Ground-state bootstrap of a soft mode with three components

On the whole of ℝ³, with ħ = 1, H = ½(p_x² + p_y² + p_z²) + V and
  V = −(x² + y² + z²) + 0.1(x² + y² + z²)² + 0.25(x²y² + x²z² + y²z²) + 3(x + y + z).
Bound the ground energy E₀ on both sides.

Bounds, including derived ones, are rounded outwards (lower ones down, upper ones up). Widths, growth factors and percentages come from the printed numbers, and keep two significant digits.

Expanded, V = 0.1x⁴ + 0.45x²y² + 0.45x²z² + 0.1y⁴ + 0.45y²z² + 0.1z⁴ − x² − y² − z² + 3x + 3y + 3z. The ground state is invariant under (y, z) → (z, y) and (x, y) → (y, x). The partial derivatives of V are
  V_x = 0.4x³ + 0.9xy² + 0.9xz² − 2x + 3
  V_y = 0.9x²y + 0.4y³ + 0.9yz² − 2y + 3
  V_z = 0.9x²z + 0.9y²z + 0.4z³ − 2z + 3
Stationarity, ⟨[H, O]⟩ = 0, gives
  O = xp_x: ⟨p_x²⟩ = 0.4⟨x⁴⟩ + 0.9⟨x²y²⟩ + 0.9⟨x²z²⟩ − 2⟨x²⟩ + 3⟨x⟩
  O = p_x: 0.4⟨x³⟩ + 0.9⟨xy²⟩ + 0.9⟨xz²⟩ − 2⟨x⟩ + 3 = 0
So E₀ = ⟨ε⟩, with ε = 0.3x⁴ + 1.35x²y² + 1.35x²z² + 0.3y⁴ + 1.35y²z² + 0.3z⁴ − 2x² − 2y² − 2z² + 4.5x + 4.5y + 4.5z.

Every state has ⟨O†O⟩ ≥ 0, and the ground state also has ⟨O†[H, O]⟩ ≥ 0, as O cannot lower its energy. For O = ∂_x + W, with a polynomial W, these are ⟨P⟩ ≥ 0 and ⟨N⟩ ≥ 0, where
  P = xV_x + W² − W_x, N = ½V_xx − 2WV_x + 0.5|∇W|², and likewise in the other variables.

From below:
  O = ∂_x + 2.5 + 0.22x + 0.22y + 0.22z − 0.14x² − 0.38xy − 0.38xz − 0.19y² + 0.36yz − 0.19z²: P₁ = 0.4196x⁴ + 0.1064x³y + 0.1064x³z + 1.0976x²y² + 0.188x²yz + 1.0976x²z² + 0.1444xy³ − 0.1292xy²z − 0.1292xyz² + 0.1444xz³ + 0.0361y⁴ − 0.1368y³z + 0.2018y²z² − 0.1368yz³ + 0.0361z⁴ − 0.0616x³ − 0.2288x²y − 0.2288x²z − 0.2508xy² − 0.176xyz − 0.2508xz² − 0.0836y³ + 0.0748y²z + 0.0748yz² − 0.0836z³ − 2.6516x² − 1.8032xy − 1.8032xz − 0.9016y² + 1.8968yz − 0.9016z² + 4.38x + 1.48y + 1.48z + 6.03
  O = ∂_y + 2.5 + 0.22x + 0.22y + 0.22z − 0.19x² − 0.38xy + 0.36xz − 0.14y² − 0.38yz − 0.19z²: P₂ = 0.0361x⁴ + 0.1444x³y − 0.1368x³z + 1.0976x²y² − 0.1292x²yz + 0.2018x²z² + 0.1064xy³ + 0.188xy²z − 0.1292xyz² − 0.1368xz³ + 0.4196y⁴ + 0.1064y³z + 1.0976y²z² + 0.1444yz³ + 0.0361z⁴ − 0.0836x³ − 0.2508x²y + 0.0748x²z − 0.2288xy² − 0.176xyz + 0.0748xz² − 0.0616y³ − 0.2288y²z − 0.2508yz² − 0.0836z³ − 0.9016x² − 1.8032xy + 1.8968xz − 2.6516y² − 1.8032yz − 0.9016z² + 1.48x + 4.38y + 1.48z + 6.03
  O = ∂_z + 2.5 + 0.22x + 0.22y + 0.22z − 0.19x² + 0.36xy − 0.38xz − 0.19y² − 0.38yz − 0.14z²: P₃ = 0.0361x⁴ − 0.1368x³y + 0.1444x³z + 0.2018x²y² − 0.1292x²yz + 1.0976x²z² − 0.1368xy³ − 0.1292xy²z + 0.188xyz² + 0.1064xz³ + 0.0361y⁴ + 0.1444y³z + 1.0976y²z² + 0.1064yz³ + 0.4196z⁴ − 0.0836x³ + 0.0748x²y − 0.2508x²z + 0.0748xy² − 0.176xyz − 0.2288xz² − 0.0836y³ − 0.2508y²z − 0.2288yz² − 0.0616z³ − 0.9016x² + 1.8968xy − 1.8032xz − 0.9016y² − 1.8032yz − 2.6516z² + 1.48x + 1.48y + 4.38z + 6.03
  ε − 0.5P₁ − 0.5P₂ − 0.5P₃ = 0.0541x⁴ − 0.057x³y − 0.057x³z + 0.1515x²y² + 0.0352x²yz + 0.1515x²z² − 0.057xy³ + 0.0352xy²z + 0.0352xyz² − 0.057xz³ + 0.0541y⁴ − 0.057y³z + 0.1515y²z² − 0.057yz³ + 0.0541z⁴ + 0.1144x³ + 0.2024x²y + 0.2024x²z + 0.2024xy² + 0.264xyz + 0.2024xz² + 0.1144y³ + 0.2024y²z + 0.2024yz² + 0.1144z³ + 0.2274x² + 0.8548xy + 0.8548xz + 0.2274y² + 0.8548yz + 0.2274z² + 0.83x + 0.83y + 0.83z − 9.045
This is −10 plus a sum of squares, whose exact Gram matrix has size 10.
Hence E₀ ≥ −10.

From above:
  O = ∂_x + 2.1x + 0.4y + 0.4z: N₄ = −1.68x⁴ − 0.32x³y − 0.32x³z − 3.78x²y² − 3.78x²z² − 0.72xy³ − 0.72xy²z − 0.72xyz² − 0.72xz³ + 9x² + 1.6xy + 1.6xz + 0.45y² + 0.45z² − 12.6x − 2.4y − 2.4z + 1.365
  O = ∂_y + 0.4x + 2.1y + 0.4z: N₅ = −0.72x³y − 3.78x²y² − 0.72x²yz − 0.32xy³ − 0.72xyz² − 1.68y⁴ − 0.32y³z − 3.78y²z² − 0.72yz³ + 0.45x² + 1.6xy + 9y² + 1.6yz + 0.45z² − 2.4x − 12.6y − 2.4z + 1.365
  O = ∂_z + 0.4x + 0.4y + 2.1z: N₆ = −0.72x³z − 0.72x²yz − 3.78x²z² − 0.72xy²z − 0.32xz³ − 0.72y³z − 3.78y²z² − 0.32yz³ − 1.68z⁴ + 0.45x² + 1.6xz + 0.45y² + 1.6yz + 9z² − 2.4x − 2.4y − 12.6z + 1.365
  −ε − 0.28N₄ − 0.28N₅ − 0.28N₆ + 1.4V_x + 1.4V_y + 1.4V_z = 0.1704x⁴ + 0.2912x³y + 0.2912x³z + 0.7668x²y² + 0.4032x²yz + 0.7668x²z² + 0.2912xy³ + 0.4032xy²z + 0.4032xyz² + 0.2912xz³ + 0.1704y⁴ + 0.2912y³z + 0.7668y²z² + 0.2912yz³ + 0.1704z⁴ + 0.56x³ + 1.26x²y + 1.26x²z + 1.26xy² + 1.26xz² + 0.56y³ + 1.26y²z + 1.26yz² + 0.56z³ − 0.772x² − 0.896xy − 0.896xz − 0.772y² − 0.896yz − 0.772z² − 2.428x − 2.428y − 2.428z + 11.4534
This is 7.94 plus a sum of squares, whose exact Gram matrix has size 10.
Hence E₀ ≤ −7.94.

Give weight 1 to x, y and z and weight 2 to each momentum. Both conditions, for all O up to a total weight, and stationarity, for products of two such O, form a semidefinite program in the moments. Its least and greatest ⟨H⟩ bound E₀, and its duals are checked exactly. The width between the bounds is relative to the zero-point energy, E₀ − min V ≈ 2.41.

constraints | free moments | lower | upper | width | seconds
⟨V⟩ with position moments only | 10 | −12.1638 | none | — | 0.03
weight 2, without ⟨O†[H, O]⟩ ≥ 0 | 9 | −9.96 | none | — | 0.04
weight 2 (13 operators) | 13 | −9.96 | −8.95 | 0.42 | 0.06
weight 3 (32 operators) | 34 | −9.765 | −9.678 | 0.036 | 0.2
weight 4 (71 operators) | 62 | −9.75337 | −9.7514 | 8.2×10⁻⁴ | 2
weight 5 (140 operators) | 118 | −9.75326799 | −9.7532658 | 9.1×10⁻⁷ | 24

Trial states give E₀ ≤ −9.28 (Hartree product) and E₀ ≤ −9.75326782 (24 oscillator states a variable). The bootstrap's upper bound passes the first at weight 3.

With constraints left out at weight 4, each bound's distance from the opposite end of the best interval, [−9.75326799, −9.75326782], grows by the factor in brackets:

restriction | lower | upper
no O above weight 2 mixes variables | −9.842 (×870) | −9.23 (×280)
no O above weight 2 mixes three variables | −9.75342 (×1.5) | −9.7488 (×2.4)
⟨O†O⟩ only without momenta | −10.04 (×2800) | −9.61 (×77)
⟨O†[H, O]⟩ ≥ 0 only to weight 3, stationarity kept | −9.7633 (×98) | −9.685 (×37)
⟨O†O⟩ only to weight 3 | −9.7565 (×32) | −9.729 (×13)

The same constraints bound other means. The further columns are uncertified.

mean of | certified at weight 4 | a loose optimum at weight 2, without ⟨O†[H, O]⟩ ≥ 0 | Hartree product state
x | [−1.27696, −1.27664] | −1.25 | −1.27
x² | [2.0405, 2.0422] | 2.15 | 1.89
xy | [1.5078, 1.5098] | 1.35 | 1.62
x⁴ | [7.261, 7.291] | 9.32 | 5.33
p_x² | [0.85644, 0.85733] | 0.76 | 0.95

The variance of x is at least 0.409, so the dipole sum rule makes its polarizability at least 4 × 0.409² ≥ 0.669. A Gaussian with variances 0.26, 0.26 and 0.26, centred at (−1.3, −1.3, −1.3), gives E₀ ≤ −9.265, above the best upper bound by 20% of the zero-point energy. The harmonic approximation min V + ½Σω, with min V ≈ −12.164 and ω ≈ 0.66, 1.64, 3.21, gives −9.409, which is provably too high.